One qubit and two modes with transverse and anisotropic coupling

With Pauli matrices X, Y, Z and untruncated oscillators a and b, in units of a's quantum,
H = 0.5Z + a†a + 1.5b†b + 0.5X(a + a†) + [(0.6X − 0.3iY)b† + h.c.].
Bound the ground energy E from below, by sums of squares and by constraints on the ground state's moments.

Bounds are rounded outwards (lower ones down, upper ones up). Gaps and percentages come from the printed numbers, unless stated otherwise.

H is real and commutes with Z(−1)^(a†a + b†b). A Ritz state with up to 8 quanta gives E ≤ −0.71520126, which is S ≈ 0.215 below the uncoupled level at −0.500. Dropping the squares A†A with A = 0.5X + a and 1.5A†A with A = 0.4X − 0.2iY + b leaves −0.55 + 0.26Z, so E ≥ −0.8100, a gap of 0.44 S.

Any other squares A†A may be dropped too, if what remains acts on the qubit alone. Letting A combine a, a†, b, b† and qubit operators of the same symmetry gives −0.7305, closing 84% of that gap. Further terms in A, the best pair first:
Za and Za†: −0.7193, 96% closed (in their place, the pair with Zb would reach about −0.7250).
Zb and Zb†: −0.7178, 97% closed.

Pruned and rounded, such a certificate is H = R + Σ Qᵢⱼvᵢ†vⱼ, with Q positive semidefinite and given by its lower triangle:
v = (X, iY, a, a†, b, b†, Za, Za†, Zb),
Q = [0.359; −0.26, 0.328; 0.216, −0.088, 0.374; 0.042, −0.034, 0.02, 0.01; 0.283, −0.146, −0.012, 0.001, 0.748; 0.022, −0.006, −0.004, 0.008, 0, 0.012; 0.005, 0.209, 0.01, 0.015, 0.014, 0.049, 0.603; −0.049, 0.033, −0.015, −0.01, −0.024, −0.01, −0.02, 0.013; −0.16, 0.295, −0.004, −0.025, 0, 0, 0.004, 0.003, 0.74].
Expanding reproduces H's terms with oscillators, for example:
Xa: 0.216 + 0.042 + 0.209 + 0.033 = 0.5
Xb: 0.283 + 0.022 + 0.295 = 0.6
iYb: 0.16 + 0.146 − 0.006 = 0.3
a†a: 0.374 + 0.01 + 0.603 + 0.013 = 1
b†b: 0.748 + 0.012 + 0.74 = 1.5
iYa: −0.005 − 0.049 + 0.088 − 0.034 = 0
a²: 0.02 − 0.02 = 0
ab: −0.004 + 0.001 + 0.003 = 0
b†a: −0.012 + 0.008 + 0.004 = 0
Za²: −0.015 + 0.015 = 0
What remains is R = −0.722, so E ≥ −0.722. This short version closes 93% of the first gap.

Allowing every A that is linear in the oscillators is the same as minimizing ⟨H⟩ over moments of degree 2 with all ⟨A†A⟩ ≥ 0, and gives −0.7178. An eigenstate also has ⟨[H, O]⟩ = 0, which that optimum violates. Of the most violated cases, these four gain most, with shares from unrounded bounds:
[H, Xa] = −0.5 − Xa + iYa + 0.6(Zab − Zb†a) has the mean 0.0084. Imposed alone, it closes 1.9% of what is left.
[H, Xb] = −0.6 − 0.3Z − 1.5Xb + iYb + 0.6(Zb² − Zb†b) has the mean 0.0064. Imposed alone, it closes under 1% of what is left.
[H, iYa] = −0.5Z + Xa − iYa − Za² − Za†a − 1.2(Zab + Zb†a) has the mean 0.0084. Imposed alone, it closes under 1% of what is left.
[H, iYb] = −0.3 − 0.6Z + Xb − 1.5iYb − Zab − Za†b − 1.2(Zb² + Zb†b) has the mean 0.0060. Imposed alone, it closes under 1% of what is left.
A ground state has ⟨O†[H, O]⟩ ≥ 0 as well, since O cannot lower its energy. The cases that limit the fourth moments are
O = a²: ⟨Xa†²a + 2a†²a²⟩ ≤ 0.
O = ab: ⟨0.6Xa†b†a − 0.3iYa†b†a + 0.5Xa†b†b + 2.5a†b†ab⟩ ≤ 0.
O = b²: ⟨1.2Xb†²b − 0.6iYb†²b + 3b†²b²⟩ ≤ 0.

In the table O runs over the products whose commutator fits the degree, and ⟨Oᵢ†[H, Oⱼ]⟩ is a positive matrix.
constraints | moments | lower bound | gap/S | time
degree 2: squares | 17 | −0.7178 | 0.012 | 10 ms
and [H, O] | 17 | −0.7171 | 0.0088 | 20 ms
and O†[H, O] | 17 | −0.7171 | 0.0088 | 30 ms
degree 4: squares alone | 75 | −0.7178 | 0.012 | 50 ms
and O†[H, O] for O = a², ab, b² | 75 | −0.715228 | 1.2e-4 | 40 ms
and [H, O] | 75 | −0.715216 | 6.9e-5 | 50 ms
and O†[H, O] | 75 | −0.71520128 | 9.3e-8 | 0.1 s
Squares of degree 4 alone gain nothing, as their quartic terms cannot cancel. The solver's residuals are bounded with the ground state's ‖aᵏψ‖ ≤ 0.5ᵏ and ‖bᵏψ‖ ≤ 0.6ᵏ, which follow from taking those powers for O. Maximizing ⟨H⟩ under the last row's constraints gives E ≤ −0.715101 with no trial state.

With ⟨H⟩ held below the Ritz bound, the sixth row encloses these moments of the equal mixture of ground states:
moment | first row's optimum (uncertified) | proved
⟨Z⟩ | −0.764 | [−0.7645, −0.7643]
⟨Xa⟩ | −0.370 | [−0.3604, −0.3603]
⟨Xb⟩ | −0.218 | [−0.2141, −0.2139]
⟨iYb⟩ | 0.099 | [0.0966, 0.0967]
⟨a²⟩ | 0.185 | [0.1801, 0.1802]
⟨a†a⟩ | 0.148 | [0.1404, 0.1405]
⟨b†b⟩ | 0.059 | [0.0571, 0.0572]